4 + 4 unequal charges on the sphere S² with the logarithmic repulsion −ln r

8 classical particles lie on the unit sphere in ℝ³: 4 of kind A with charge q = 1 and 4 of kind B with charge q = 3. A pair at chord distance r has the energy qq′ times −ln r. Enclose the lowest total energy E₀.

Bounds are rounded outwards (lower ones down, upper ones up). Unless stated otherwise, gaps come from the printed bounds.

With t = x·y = 1 − r²/2, two unit charges have f(t) = −½ ln(2 − 2t). The zonal polynomials of S² are P₁ = t, P₂ = (3t² − 1)/2, P₃ = (5t³ − 3t)/2, P₄ = (35t⁴ − 30t² + 3)/8, … By the addition theorem, Σ_ij z_i z_j P_k(t_ij) ≥ 0 for any weights z.

First take z = q. Then any h = Σ c_k P_k ≤ f with c₁, c₂, … ≥ 0 gives E₀ ≥ [256c₀ − 40h(1)]/2, as Σq = 16 and Σq² = 40. That is the Delsarte–Yudin problem for M = 32/5 ≈ 6.4 equal particles. If their low multipoles vanished, a particle's partners would have Σ t^j = M⟨t^j⟩ − 1, with the uniform average ⟨t^j⟩, that is −1, 1.1333, −1, 0.28, … The best h of degree m touches f at the nodes t of their Gauss or Radau rule, with weights w, and proves 20 Σ w f. The table uses the unrounded t and w.
m | t (w) | f(t) | lower bound
1 | −5/27 (5.4) | −0.4315 | −46.61
2 | −1 (1.13), 1/33 (4.27) | −0.6931, −0.3312 | −43.945
3 | −0.895 (1.39), 0.062 (4.01) | −0.6663, −0.3145 | −43.781

A single h touches f at the same t for all pairs, whatever their charges. Instead give pairs of the kinds a and b their own h_ab = c_ab + Σ G_k[a, b] P_k ≤ f. If the matrices G_k are positive semidefinite, each multipole term T_k = ½ Σ_ij q_i q_j G_k[a_i, a_j] P_k(t_ij) is nonnegative, and E is a constant plus Σ_pairs qq′(f − h_ab) + Σ T_k. A certificate of degree 3, checked in interval arithmetic, is
h_AA = −0.2459 + 0.6456 P₁ + 0.268 P₂ + 0.113 P₃
h_AB = −0.26224 + 0.5686 P₁ + 0.173 P₂ + 0.0371 P₃
h_BB = −0.2919 + 0.5008 P₁ + 0.1117 P₂ + 0.0122 P₃
The G_k pass an exact positivity test, with determinants 1.1×10⁻⁵, 6.6×10⁻⁶, 2.2×10⁻⁶. The constant is qq′c_ab for each pair, less ½q² Σ_k G_k[a, a] for each particle:
E₀ ≥ 6 × (−0.2459) + 48 × (−0.26224) + 54 × (−0.2919) − 2 × 1.0266 − 18 × 0.6247 = −43.12332.

Semidefinite programs give the best certificates. The middle columns are the dual optimum's nearest shell with at least 0.05 partners, as t (partners), and are uncertified.
degree | A around A | A around B | B around B | lower bound | seconds
1 | 0.04 (3) | −0.108 (4) | −0.278 (3) | −46.39 | 0.08
2 | 0.381 (3) | 0.151 (2.78) | −0.149 (2.7) | −43.577 | 0.1
3 | 0.61 (1.38) | 0.218 (2.87) | −0.156 (2.51) | −43.1218 | 0.2
4 | 0.593 (1.54) | 0.227 (2.72) | −0.151 (2.55) | −43.1049 | 0.2
7 | 0.586 (1.38) | 0.248 (2.66) | −0.133 (2.38) | −43.0550 | 0.3
14 | 0.587 (1.38) | 0.248 (2.66) | −0.133 (2.38) | −43.0550 | 0.6

The best of 800 numerical descents (point group D2d) has its nearest pairs in these ranges (up to four in a row).
pairs | t (partners) | energy of all such pairs
A around A | 0.52 (1), −0.76 (2) | −2.4736
A around B | 0.26 to 0.2 (3), −0.73 (1) | −14.8959
B around B | −0.09 (2), −0.82 (1) | −25.6620
So −43.0550 ≤ E₀ ≤ −43.0315. Relative to the correlation energy (the 22.17 saved over random positions), the gap is 3.4% with a single h of degree 3, and with matrices 15% at degree 1, 2.5% at 2, 0.41% at 3, 0.33% at 4, 0.11% at 7 and 0.11% at 14.

From unrounded values, the last gap comes from T₄ (24%), f − h on BB pairs (24%), f − h on AB pairs (16%), T₃ (15%) and other terms, each no larger (21% in all). In the degree-14 certificate, the top eigenvectors of G₁, G₂, …, times the charges, weight a B 2.61, 1.87, 0.87, −0.26, −1.31 times as much as an A, against the charge ratio 3.